Sturmian bounds for H₆⁵⁺ as a piece of the triangular lattice

Nuclei 1–6, each of charge 1, are fixed in the xy plane at (0,1), (1,0), (2,1), (3,0), (4,1) and (6,1), with x in units of 0.6 and y in units of 0.6√3. An electron in ℝ³, at distances r₁, …, r₆ from them, has H = −½Δ − 1/r₁ − … − 1/r₆ in atomic units. We enclose its ground energy E.

Bounds are rounded outwards (lower ones down, upper ones up), and the ratios Mv/v up for E's lower bound and down for its upper one. Gaps and percentages of −E come from the printed bounds.

The point group is Cs, and no two sites are equivalent. The table gives the distances Rᵢⱼ, the potential of the other charges Zⱼ, and ⟨H⟩ (rounded up) in each nucleus's own 1s orbital. Distances, overlaps and matrices are shown rounded, but used unrounded.
site | to 1 | to 2 | to 3 | to 4 | to 5 | to 6 | Σ Zⱼ/Rᵢⱼ | 1s energy
1 | 0 | 1.2 | 1.2 | 2.08 | 2.4 | 3.6 | 2.84 | −2.97
2 | 1.2 | 0 | 1.2 | 1.2 | 2.08 | 3.17 | 3.30 | −3.27
3 | 1.2 | 1.2 | 0 | 1.2 | 1.2 | 2.4 | 3.75 | −3.57
4 | 2.08 | 1.2 | 1.2 | 0 | 1.2 | 2.08 | 3.46 | −3.41
5 | 2.4 | 2.08 | 1.2 | 1.2 | 0 | 1.2 | 3.40 | −3.36
6 | 3.6 | 3.17 | 2.4 | 2.08 | 1.2 | 0 | 2.32 | −2.61
Site 3 gives E ≤ −3.57, and merging all 6 units of charge gives E ≥ −18.

In the inner product of −½Δ + k²/2, k/rᵢ = Σₙ Pᵢₙ/n, where Pᵢₙ projects on the n² Sturmians of shell n about site i (hydrogen orbitals, all with exponent k). So H ≥ −k²/2 exactly when K = Σ ZᵢPᵢₙ/n is at most k (Birman–Schwinger). Past shell N, replacing 1/n by 1/(N+1) raises K and gives a lower bound on E, while replacing it by 0 gives an upper bound. As Σₙ Pᵢₙ = 1, either leaves a finite matrix.

For N = 1, K ≤ 3 + ½Σ ZᵢPᵢ₁, and that sum's nonzero eigenvalues are those of Mᵢⱼ = S(Rᵢⱼ)Zⱼ, with the overlap S(R) = (1+kR)e^(−kR). For a positive v, the top one lies between the least and greatest (Mv)ᵢ/vᵢ (Collatz–Wielandt). At k = 3.65, S(1.2) = 0.067, S(2.08) = 0.0044, S(2.4) = 0.0015 and the rest are under 0.0005. Here are M and a v:
M | 1 | 2 | 3 | 4 | 5 | 6 | v | Mv/v
1 | 1 | 0.067 | 0.067 | 0.004 | 0.002 | <0.001 | 1 | 1.141
2 | 0.067 | 1 | 0.067 | 0.067 | 0.004 | <0.001 | 1 | 1.207
3 | 0.067 | 0.067 | 1 | 0.067 | 0.067 | 0.002 | 1 | 1.272
4 | 0.004 | 0.067 | 0.067 | 1 | 0.067 | 0.004 | 1 | 1.211
5 | 0.002 | 0.004 | 0.067 | 0.067 | 1 | 0.067 | 1 | 1.209
6 | <0.001 | <0.001 | 0.002 | 0.004 | 0.067 | 1 | 1 | 1.074
So K ≤ 3 + 1.272/2 ≤ 3.65, and E ≥ −6.66125.
For the upper bound, K ≥ Σ ZᵢPᵢ₁. At k = 1.98, S(1.2) = 0.314, S(2.08) = 0.083, S(2.4) = 0.050, S(3.17) = 0.014 and S(3.6) = 0.0065. Here are M and a v:
M | 1 | 2 | 3 | 4 | 5 | 6 | v | Mv/v
1 | 1 | 0.314 | 0.314 | 0.083 | 0.050 | 0.007 | 6 | 2.061
2 | 0.314 | 1 | 0.314 | 0.314 | 0.083 | 0.014 | 8 | 1.980
3 | 0.314 | 0.314 | 1 | 0.314 | 0.314 | 0.050 | 9 | 2.027
4 | 0.083 | 0.314 | 0.314 | 1 | 0.314 | 0.083 | 8 | 2.035
5 | 0.050 | 0.083 | 0.314 | 0.314 | 1 | 0.314 | 7 | 2.034
6 | 0.007 | 0.014 | 0.050 | 0.083 | 0.314 | 1 | 3 | 2.152
So K reaches 1.980 ≥ 1.98, and E ≤ −1.9602.

More shells, with k tuned, give these bounds in interval arithmetic. Only functions invariant under Cs are needed, as the ground state is positive.
N | functions | tail 6/(N+1) | lower | upper | gap/(−E) | time
1 | 6 | 3 | −6.51 | −2.01 | 106% | 30 ms
2 | 24 | 2 | −4.71 | −3.09 | 38% | 20 ms
3 | 60 | 3/2 | −4.39 | −3.75 | 15% | 30 ms
4 | 120 | 6/5 | −4.30 | −4.05 | 5.9% | 40 ms
6 | 336 | 6/7 | −4.261 | −4.219 | 0.99% | 0.1 s
8 | 720 | 2/3 | −4.255 | −4.240 | 0.35% | 0.5 s
11 | 1716 | 1/2 | −4.2519 | −4.2463 | 0.13% | 3.6 s
From N = 6 to 11 the gap falls like N^−3.3. The upper bound passes site 3's −3.57 by N = 3. An uncertified Ritz calculation in 294 Gaussians gives −4.2498.

A cut only misprices the weight beyond it. Here, uncertified, are the N = 11 trial state's weights ⟨Pᵢₙ⟩ in percent, the Gaussians' ⟨1/rᵢ⟩ = −∂E/∂Zᵢ, and the same derivative of the N = 2 lower bound.
site | n=1 | 2 | 3 | 4 | 5 | 6 | n>6 | ⟨1/rᵢ⟩ | at N=2
1 | 8.0 | 23.7 | 34.9 | 22.0 | 7.1 | 2.0 | 2.3 | 0.727 | 1.01
2 | 20.5 | 36.8 | 29.5 | 9.2 | 2.1 | 0.6 | 1.3 | 0.964 | 1.25
3 | 42.0 | 40.6 | 14.6 | 1.3 | 0.7 | 0.2 | 0.6 | 1.26 | 1.47
4 | 28.9 | 41.4 | 23.5 | 4.0 | 1.1 | 0.3 | 0.8 | 1.10 | 1.28
5 | 18.7 | 32.1 | 31.5 | 12.7 | 2.9 | 0.8 | 1.3 | 0.918 | 1.08
6 | 1.0 | 5.6 | 17.6 | 28.9 | 25.2 | 12.3 | 9.4 | 0.468 | 0.780
So ⟨−½Δ⟩ ≈ −4.250 + 0.727 + 0.964 + 1.26 + 1.10 + 0.918 + 0.468 ≈ 1.2. Cutting only some sites from 8 shells to 2 drops the lower bound from −4.255 to −4.463 for {6} (4.9% of −E), −4.336 for {1} (1.9%), −4.297 for {5} (0.99%), −4.288 for {2} (0.78%), −4.271 for {4} (0.38%) and −4.264 for {3} (0.21%).

Changing the charge of {3}, at N = 8:
charge | E
0.25 | [−3.423, −3.409]
0.5 | [−3.678, −3.664]
0.75 | [−3.953, −3.940]
1 | [−4.255, −4.240]
1.25 | [−4.589, −4.570]
1.5 | [−4.961, −4.935]
E is concave in it, with slope −⟨1/r₃⟩. So the chords from 1 to 0.75 and 1.25 prove 1.1 ≤ ⟨1/r₃⟩ ≤ 1.40.